Three strictly correlated electrons in a dot of 11 squares

In the continuous plane, the density ρ is constant on unit squares, listed with their lowest corners: A (0,0) 0.7, B (4,0) 0.1, C (0,1) 0.4, D (1,1) 0.3, E (2,1) 0.2, F (3,1) 0.1, G (4,1) 0.1, H (1,2) 0.7, J (2,2) 0.2, K (3,2) 0.1, L (3,3) 0.1. Pairs at distance d repel with w = 1/d. V is the least mean repulsion of any plan, a joint distribution of the 3 positions with density ρ.

Bounds on V are rounded outwards (lower ones down, upper ones up). Gaps come from the printed numbers.

With ∫rρ = (5, 4.9) and ∫r²ρ = 23.400, the mean d² of a pair is at most (23.400 − 49.01/3) ≈ 7.063, which would need a fixed centre of mass. As w is falling and convex in d², V ≥ 1.128.

A plan on cell centres becomes a continuous one, with the same distances, when all particles slide together across their cells. This one gives V ≤ 1.541:
probability | cells | d² | repulsion, rounded
0.1 | ACH | 1, 5, 2 | 1.0000 + 0.4472 + 0.7071 = 2.1543
0.2 | ADJ | 2, 8, 2 | 0.7071 + 0.3536 + 0.7071 = 1.7678
0.1 | ADL | 2, 18, 8 | 0.7071 + 0.2357 + 0.3536 = 1.2964
0.2 | AEH | 5, 5, 2 | 0.4472 + 0.4472 + 0.7071 = 1.6015
0.1 | AHK | 5, 13, 4 | 0.4472 + 0.2774 + 0.5000 = 1.2246
0.1 | BCH | 17, 13, 2 | 0.2425 + 0.2774 + 0.7071 = 1.2270
0.1 | CFH | 9, 2, 5 | 0.3333 + 0.7071 + 0.4472 = 1.4876
0.1 | CGH | 16, 2, 10 | 0.2500 + 0.7071 + 0.3162 = 1.2733

For a lower bound, take any plan and round each coordinate up or down at random, independently and without bias, to a mesh of spacing h. That adds a variance of h²/6 on average, so if w″ ≤ κ the repulsion rises by at most κh²/6 for each pair and axis, or κh² in all. Lowering 1/d to (3c² − d²)/(2c³) for d < c makes κ = 2/c³. Whatever the plan, each cell's weight goes equally to its corners, giving node occupations m. So for any potential u on the nodes, the rounded plan costs at least the mesh bound, Σmu + min(repulsion − Σu), minimized over all their configurations. For h = 1 and c = 2.3, with an optimal u rounded:
y = 0, x = 0, 1, 4, 5: m = 0.175, 0.175, 0.025, 0.025; u = 0.312, 0.405, 0.102, 0
y = 1, x = 0, 1, 2, 3, 4, 5: m = 0.275, 0.35, 0.125, 0.075, 0.075, 0.05; u = 0.464, 0.604, 0.557, 0.362, 0.185, 0.038
y = 2, x = 0, 1, 2, 3, 4, 5: m = 0.1, 0.35, 0.35, 0.15, 0.075, 0.025; u = 0.485, 0.638, 0.612, 0.42, 0.195, 0.038
y = 3, x = 1, 2, 3, 4: m = 0.175, 0.225, 0.1, 0.05; u = 0.485, 0.485, 0.327, 0.139
y = 4, x = 3, 4: m = 0.025, 0.025; u = 0.175, 0.058
Rounded down, Σmu is 1.3836 and the minimum is −0.1776, with particles at (4, 0), (0, 1) and (2, 3).

Finer meshes, with upper bounds from sliding plans across cells of side h (the best of which stands for V in gap/V), give
h | nodes | c | mesh bound | κh², rounded up | V ≥ | V ≤ | gap/V | time
1 | 22 | 2.3 | 1.206 | 0.165 | 1.041 | 1.541 | 37% | 0.02 s
1/2 | 65 | 1.9 | 1.309 | 0.073 | 1.236 | 1.397 | 12% | 0.06 s
1/3 | 130 | 1.8 | 1.333 | 0.039 | 1.294 | 1.377 | 6.1% | 0.2 s
1/4 | 217 | 1.8 | 1.336 | 0.022 | 1.314 | 1.370 | 4.1% | 0.8 s
1/6 | 457 | 1.7 | 1.3498 | 0.0114 | 1.3384 | 1.3652 | 2.0% | 9 s

Averages over the finest plan (uncertified):
one electron in | the others' centre | nearest neighbour
A, around (0.5, 0.5) | (2.0, 2.1) | 1.8
B, around (4.5, 0.5) | (1.3, 1.9) | 3.3
C, around (0.5, 1.5) | (2.3, 1.7) | 1.7
D, around (1.5, 1.5) | (1.5, 1.9) | 1.7
E, around (2.5, 1.5) | (0.8, 1.7) | 1.8
F, around (3.5, 1.5) | (1.1, 1.7) | 2.4
G, around (4.5, 1.5) | (1.2, 1.7) | 3.0
H, around (1.5, 2.5) | (1.9, 1.2) | 1.7
J, around (2.5, 2.5) | (0.7, 1.0) | 1.8
K, around (3.5, 2.5) | (1.0, 1.3) | 2.3
L, around (3.5, 3.5) | (1.0, 1.4) | 2.5